Two electrons in a prolate quantum dot

Two electrons in a trap with frequencies 2.5, 2.5 and 1 have the relative Hamiltonian H = p² + ¼[6.25(x² + y²) + z²] + λ/r on ℝ³, in oscillator units, with λ = 20. E₁ ≤ E₂ ≤ … are its singlet levels that are odd in z, with angular momentum 1 about that axis.

Bounds, including ρ, are rounded outwards (lower ones down, upper ones up). Gaps come from the printed numbers.

At λ = 0, the levels (i + ½) + 2.5(j + 1), with i odd and j = 1, 3, …, begin with 6.5 at (1, 1), 8.5 at (3, 1), 10.5 at (5, 1), 11.5 at (1, 3), 12.5 at (7, 1), 13.5 at (3, 3), 14.5 at (9, 1), 15.5 at (5, 3), 16.5 at (1, 5), 16.5 at (11, 1) and 17.5 at (7, 3). The tangent 20/r ≥ 30/3.52 − 10r²/3.52³ takes 0.9171 off each squared trap frequency, leaving modes 0.2879 and 2.3093. So E₁ ≥ 13.573 from 8.5227 + 1.5 × 0.2879 + 2 × 2.3093 and E₂ ≥ 14.148 from 8.5227 + 3.5 × 0.2879 + 2 × 2.3093.

Trial functions are rᵏ Y(l, m = 1) exp(−0.4r²), with θ the angle from the z axis and |l| ≤ k ≤ D. H sends rᵏ to [l(l + 1) − k(k + 1)]rᵏ⁻² + λrᵏ⁻¹ + (1.6k + 2.4)rᵏ + (0.9225 − 1.3125 cos²θ)rᵏ⁺², and between l = 2, 4 and 6, cos²θ has diagonal 3/7, 37/77, 27/55 and couplings √(8/147) and √(280/4719).

Levels rise with λ, and if Eₙ₊₁ ≥ ρ, a state with mean η < ρ and variance σ² proves Eₙ ≥ η − σ²/(ρ − η). So start from E₁₁ ≥ 17.5, and raise λ while the Ritz value of E₁₀ (D = 28) stays under that.
λ | Ritz values just below η | η − σ²/(ρ − η) | from here on
2 | 14.27, 15.13, 16.18, 17.09 | 17.3384 − (4.2×10⁻⁶)/(17.5 − 17.3384) | E₁₀ ≥ 17.338
2.5 | 13.35, 14.45, 15.29, 16.35 | 17.2397 − 0.0018/(17.338 − 17.2397) | E₉ ≥ 17.221
5 | 13.69, 14.18, 15.38, 16.07 | 17.1747 − (7.8×10⁻⁵)/(17.221 − 17.1747) | E₈ ≥ 17.173
8 | 13.40, 14.85, 15.18, 16.45 | 16.9906 − 0.00036/(17.173 − 16.9906) | E₇ ≥ 16.988
9 | 12.12, 13.75, 15.21, 15.51 | 16.7950 − (4.1×10⁻⁵)/(16.988 − 16.7950) | E₆ ≥ 16.794
12.5 | 11.81, 13.37, 14.95, 16.41 | 16.6489 − (4.9×10⁻⁵)/(16.794 − 16.6489) | E₅ ≥ 16.648
13 | 11.98, 13.54, 15.11 | 16.5717 − (2.4×10⁻⁵)/(16.648 − 16.5717) | E₄ ≥ 16.571
17 | 13.28, 14.86 | 16.4110 − (1.4×10⁻⁵)/(16.571 − 16.4110) | E₃ ≥ 16.41

At λ = 20, take ρ = 16.41. On the lowest two Ritz vectors, each negative eigenvalue μ of H − ρ against (H − ρ)² gives one of Lehmann's lower bounds ρ + 1/μ, from E₂ down. E₁'s gap is relative to its Coulomb shift 7.68.
D | functions | E₂ | E₁ | σ² for E₁ | gap | time
4 | 4 | [11.58, 19.63] | ≤ 15.656 | 3.6 | – | 7 ms
6 | 9 | [14.06, 17.63] | ≤ 14.759 | 2.1 | – | 7 ms
8 | 16 | [14.26, 16.64] | ≤ 14.381 | 1.1 | – | 10 ms
12 | 36 | [14.44, 15.90] | [13.80, 14.20] | 0.13 | 5.2% | 20 ms
16 | 64 | [15.62, 15.79] | [14.1813, 14.1843] | 0.0060 | 0.039% | 40 ms
24 | 144 | [15.77662, 15.77678] | [14.18395131, 14.18395223] | 2.0×10⁻⁶ | 1.2×10⁻⁵% | 90 ms
32 | 256 | [15.776768332, 15.776768362] | [14.183952161, 14.183952162] | 2.2×10⁻¹⁰ | 1.3×10⁻⁸% | 0.20 s
Neither 8.5 nor 14.148 could have served as Temple's ρ for E₁. E₁'s trial state has weights 0.2661, 0.4148, 0.2266, 0.0724, 0.0166, 0.0030, 0.0005 in l = 2, 4, 6, 8, 10, 12, 14, and under 0.0001 in each other l.